Necessary and sufficient conditions for the finite-range well (1 − √r)² to bind

In the continuum in three dimensions, H = −∇² − g v(r) (ħ = 1, mass ½), with v(r) = (1 − √r)² for r < 1 and v = 0 beyond. For angular momenta ℓ = 0, 1, 2, 5, 6, 7 and 8, bound the coupling at which the first bound state appears.

Bounds and their coefficients are rounded outwards (lower bounds down, sufficient couplings up). The table of lower bounds and the errors come from the printed numbers.

With t = ln r and λ = ℓ + ½, a sector binds exactly when some w(t), which stands for √r times the radial function, has ∫(w′² + λ²w²) dt < g∫q w² dt, where q = r²v. Hölder's inequality and the sharp Sobolev inequality on the line then require g^p I(p) ≥ C(2λ)^(2p−1), with I(p) = ∫q^p dt and C = p^p Γ(p)²/((p − 1)^(p−1) Γ(2p)) (Glaser–Martin–Grosse–Thirring). p = 1 is Bargmann's condition.

I(1) = ∫₀¹ [r − 2r^(3/2) + r²] dr = 1/2 − 4/5 + 1/3 = 1/30 ≈ 0.0333333, so g ≥ 60λ
I(5/4) ≈ 0.01136641, so g ≥ 92.653λ^(6/5)
I(3/2) ≈ 0.00396825, so g ≥ 101.88λ^(4/3)
I(2) = ∫₀¹ [r³ − 4r^(7/2) + 6r⁴ − 4r^(9/2) + r⁵] dr = 1/4 − 8/9 + 6/5 − 8/11 + 1/6 = 1/1980 ≈ 0.000505051, so g ≥ 102.76λ^(3/2)
I(3) = ∫₀¹ [r⁵ − 6r^(11/2) + 15r⁶ − 20r^(13/2) + 15r⁷ − 6r^(15/2) + r⁸] dr = 1/6 − 12/13 + 15/7 − 8/3 + 15/8 − 12/17 + 1/9 = 1/111384 ≈ 8.97795×10⁻⁶, so g ≥ 92.907λ^(5/3)
I(4) = ∫₀¹ [r⁷ − 8r^(15/2) + 28r⁸ − 56r^(17/2) + 70r⁹ − 56r^(19/2) + 28r¹⁰ − 8r^(21/2) + r¹¹] dr = 1/8 − 16/17 + 28/9 − 112/19 + 7 − 16/3 + 28/11 − 16/23 + 1/12 = 1/5883768 ≈ 1.69959×10⁻⁷, so g ≥ 84.509λ^(7/4)
I(6) = ∫₀¹ [r¹¹ − 12r^(23/2) + 66r¹² − 220r^(25/2) + 495r¹³ − 792r^(27/2) + 924r¹⁴ − 792r^(29/2) + 495r¹⁵ − 220r^(31/2) + 66r¹⁶ − 12r^(33/2) + r¹⁷] dr = 1/12 − 24/25 + 66/13 − 440/27 + 495/14 − 1584/29 + 308/5 − 1584/31 + 495/16 − 40/3 + 66/17 − 24/35 + 1/18 = 1/15020132400 ≈ 6.65773×10⁻¹¹, so g ≥ 74.110λ^(11/6)
p → ∞ is Hardy's bound. q peaks at r ≈ 0.444, where dq/dr = 2r − 5r^(3/2) + 3r² vanishes, and q ≤ 16/729 gives g ≥ 729λ²/16.

The resulting lower bounds on g are:
ℓ | p = 1 | 5/4 | 3/2 | 2 | 3 | 4 | 6 | ∞
0 | 30.0 | 40.3 | 40.4 | 36.3 | 29.2 | 25.1 | 20.7 | 11.3
1 | 90.0 | 150 | 174 | 188.7 | 182.6 | 171 | 155 | 102
2 | 150 | 278 | 345 | 406 | 427.8 | 420 | 397 | 284
5 | 330 | 716 | 989 | 1325 | 1592 | 1669 | 1687.3 | 1378
6 | 390 | 875 | 1235 | 1702 | 2103 | 2236 | 2292.0 | 1925
7 | 450 | 1039 | 1495 | 2110 | 2669 | 2872 | 2979 | 2562
8 | 510 | 1208 | 1767 | 2546 | 3289 | 3575 | 3748 | 3291

As v never rises, the s wave also needs √g ∫√v dr ≥ π/2 (Calogero–Cohn), and ∫√v dr ≈ 0.333333 gives g ≥ 22.2. Martin's s-wave condition is g² ∫v dr ∫r²v dr ≥ 1. Here ∫v dr = 1 − 4/3 + 1/2 = 1/6 ≈ 0.166667 and ∫r²v dr = 1/3 − 4/7 + 1/4 = 1/84 ≈ 0.0119048, so g ≥ 22.4.

Any trial w gives a sufficient coupling, the left side's integral over the right's. Calogero's has a kink at r = R, and the Sobolev optimizers are smooth.
ℓ = 0: √min(r/R, R/r) with R = 0.37 gives 1/0.021183, or 47.3. √sech(ln(r/0.33)) gives (3π/8)/0.0281965, or 41.79.
ℓ = 1: min(r/R, R/r)^(3/2) with R = 0.4 gives 3/0.011740, or 256. sech(3 ln(r/0.37)/2) gives 4/0.0207154, or 193.10.
ℓ = 2: min(r/R, R/r)^(5/2) with R = 0.42 gives 5/0.0079277, or 631. sech²(5 ln(r/0.38)/4) gives 8/0.0184203, or 434.4.
ℓ = 5: min(r/R, R/r)^(11/2) with R = 0.43 gives 11/0.0038937, or 2826. sech⁵(11 ln(r/0.41)/10) gives (512/21)/0.0143113, or 1703.7.
ℓ = 6: min(r/R, R/r)^(13/2) with R = 0.43 gives 13/0.0033162, or 3921. sech⁵(13 ln(r/0.41)/10) gives (6656/231)/0.01251087, or 2303.2.
ℓ = 7: min(r/R, R/r)^(15/2) with R = 0.44 gives 15/0.0028880, or 5194. sech⁵(3 ln(r/0.42)/2) gives (2560/77)/0.0110816, or 3000.2.
ℓ = 8: min(r/R, R/r)^(17/2) with R = 0.44 gives 17/0.0025556, or 6653. sech⁸(17 ln(r/0.42)/16) gives (32768/715)/0.0120907, or 3791.

A validated node count gives the true thresholds, and relative errors are measured from the middle of its interval. The table has them for the better upper bound and for the best finite p above. Its last columns share out the latter's loss, unless that is negligible, between the two inequalities, in the true state (uncertified).
ℓ | between | upper bound's error | p | its error | Hölder's share | Sobolev's
0 | 41.496 and 41.497 | 0.71% | 3/2 | 2.6% | 82% | 18%
1 | 192.156 and 192.157 | 0.49% | 2 | 1.8% | 79% | 21%
2 | 432.61 and 432.62 | 0.41% | 3 | 1.1% | 76% | 24%
5 | 1696.48 and 1696.49 | 0.43% | 6 | 0.54% | 62% | 38%
6 | 2299.41 and 2299.42 | 0.16% | 6 | 0.32% | 70% | 30%
7 | 2993.34 and 2993.35 | 0.23% | 6 | 0.48% | 66% | 34%
8 | 3778.3 and 3778.4 | 0.33% | 6 | 0.80% | 60% | 40%